Local-energy lower bounds in the S sector of charges −2, −1, +2 with masses 1, 6, 1

Particles 1, 2 and 3 have charges −2, −1, +2 and masses 1, 6, 1, and move in continuous space. With ħ = 1,
H = p₁²/2 + p₂²/12 + p₃²/2 − 4/r₁ − 2/r₂ + 2/r₁₂,
where r₁ and r₂ are measured from particle 3 and p₃ = −p₁ − p₂.
The S sector has L = 0 and even parity. Its continuum starts at E∞ = −4, the 1s energy of the pair (1, 3), whose reduced mass is 0.5. Bound the bottom E₁ of its spectrum from below without knowing any higher level, with gaps relative to |E∞|.

Bounds are rounded outwards (lower ones down, upper ones up). Gaps come from the printed numbers, as does the final percentage, which is rounded up.

Barta's inequality. Take φ = exp(−S), which needn't be normalizable. Writing ψ = φf gives ⟨H⟩ = ∫ |φ|² Σᵢ|∇ᵢf|²/(2mᵢ) + ⟨Hφ/φ⟩, so E₁ is at least the infimum of the local energy Hφ/φ = V + Σᵢ(ΔᵢS − |∇ᵢS|²)/(2mᵢ). The poles of the potential V cancel if S's slope in each distance is exactly that pair's reduced mass times its attraction, here 0.5 × 4, (6/7) × 2 and −(6/7) × 2. That gives S₀ = 2r₁ + (12/7)r₂ − (12/7)r₁₂ and, with θᵢ the angle at particle i,
Hφ/φ = −52/7 + (24/7) cos θ₁ + (24/49) cos θ₂ − (24/7) cos θ₃.
This is least on a straight line, since a stationary triangle would need all three cosines' coefficients to share a strict sign. With particle 1, 2 or 3 in the middle it is −676/49, −388/49 or −4/49, so E₁ ≥ −676/49. Dropping the repulsion and p₃² gives −20, which is worse. From above, 126 Hylleraas terms reach only −3.99965, so the bound is E₁ ≤ E∞ ≤ −4.0000.

Cubic corrections. Take S = S₀ + P/(ℓ² + r₁² + r₂²) with ℓ = 0.8, where the cubic P leaves those slopes unchanged wherever two particles meet. Hφ/φ is concave in P, so the best P solves a convex problem. Its terms were dropped one at a time, always the one least missed on a sample of triangles. The table admits them in the reverse order, and gives the best bound so far:
term added | E₁ ≥ | gap/|E∞|
r₁₂² | −676/49 | 2.4
r₂(r₁² − r₁₂²) | −10.6 | 1.7
r₁³ | −9.83 | 1.5
r₁₂³ | −9.7 | 1.4
[r₁r₂(r₁ + r₂ − r₁₂) + r₁₂(r₁² + r₂²)/2] | −9.6 | 1.4
r₁(r₂² − r₁₂²) | −8.4 | 1.1
r₂³ | −7.66 | 0.92
r₁² | −7.18 | 0.80
r₂² | −7.09 | 0.77
r₁₂(r₁² − r₂²) | −7.07 | 0.77
With all the terms, ℓ = 0.4 gives −7.54, ℓ = 2 gives −8.05 and ℓ = 4 gives −10.06.

Certificates. Clearing denominators turns Hφ/φ − E into a polynomial of degree 11, and its Bernstein coefficients are checked to be nonnegative on boxes of size and shape that cover all triangles, however large. With P's coefficients rounded, which can cost a little,
P = 0.85r₁₂² − 0.92r₂(r₁² − r₁₂²) proves E₁ ≥ −10.61;
P = r₁₂² − 1.8r₁³ − 0.69r₁₂³ − 1.5r₁(r₂² − r₁₂²) − 1.5r₂(r₁² − r₁₂²) + 2.1[r₁r₂(r₁ + r₂ − r₁₂) + r₁₂(r₁² + r₂²)/2] proves E₁ ≥ −8.49;
P = 0.556r₁² + 0.918r₁₂² − 2.02r₁³ − 0.744r₂³ − 1.12r₁₂³ − 1.92r₁(r₂² − r₁₂²) − 1.96r₂(r₁² − r₁₂²) + 2.55[r₁r₂(r₁ + r₂ − r₁₂) + r₁₂(r₁² + r₂²)/2] proves E₁ ≥ −7.22. On a few triangles, the local energy of S₀ compares as follows with that for the last P, whose three parts use the unrounded slopes:
r₁, r₂, r₁₂ | Hφ/φ for S₀ | S's three slopes | V | terms linear in S | quadratic term | Hφ/φ
0.3, 0.6, 0.6 | −7.0 | 2.06, 1.57, 0.221 | −13.3 | 15.5 | −6.7 | −4.5
0.3, 0.6, 0.9 | −0.08 | 2.30, 1.92, 0.303 | −14.4 | 18.4 | −3.9 | 0.1
0.3, 1.5, 1.2 | −13.8 | 1.96, 0.848, 0.849 | −13.0 | 14.2 | −4.8 | −3.6
0.3, 1.5, 1.8 | −0.08 | 2.21, 1.13, 0.605 | −13.56 | 15.52 | −4.78 | −2.82
0.6, 0.3, 0.3 | −7.9 | 1.14, 1.84, −0.423 | −6.7 | 9.2 | −5.1 | −2.6
0.9, 1.2, 1.5 | −5.0 | 1.05, 1.23, 0.898 | −4.78 | 1.74 | −3.17 | −6.21
1.5, 0.6, 1.2 | −6.6 | −0.120, 2.03, 0.788 | −4.3 | 4.5 | −2.5 | −2.3
1.8, 2.4, 3 | −5.0 | 0.700, 1.19, 0.847 | −2.4 | 0.3 | −2.2 | −4.3

What holds the cubic bound down at ℓ = 0.8. The dual optimum (uncertified) is a distribution over the triangles where Hφ/φ is least. Each row merges nearby triangles and shows the heaviest:
weight | r₁, r₂, r₁₂
45% | 0.66, 0.86, 1.22
20% | 0.318, 0.318, ≈ 0 (flat)
19% | infinitely large, as 1.00 : 1.00 : ≈ 0 (flat)
8% | infinitely large, as ≈ 0 : 1.00 : 1.00 (flat)
6% | 0.741, ≈ 0, 0.741 (flat)
2% | ≈ 0, 0.920, 0.920 (flat)
< 1% | all others

Higher degrees. Take S = S₀ + P/(ℓ² + r₁² + r₂²)ⁿ, with P of degree 2n + 1 and ℓ from a coarse scan:
n | coefficients | ℓ | E₁ ≥ | gap/|E∞| | seconds
1 | 10 | 0.8 | −7.07 | 0.77 | 0.8
2 | 40 | 1 | −4.277 | 0.069 | 5
3 | 98 | 1 | −4.0263 | 0.0066 | 40
So −4.0263 ≤ E₁ ≤ −4.0000. That doesn't decide whether particle 2 binds, but any binding is under 0.66% of |E∞|.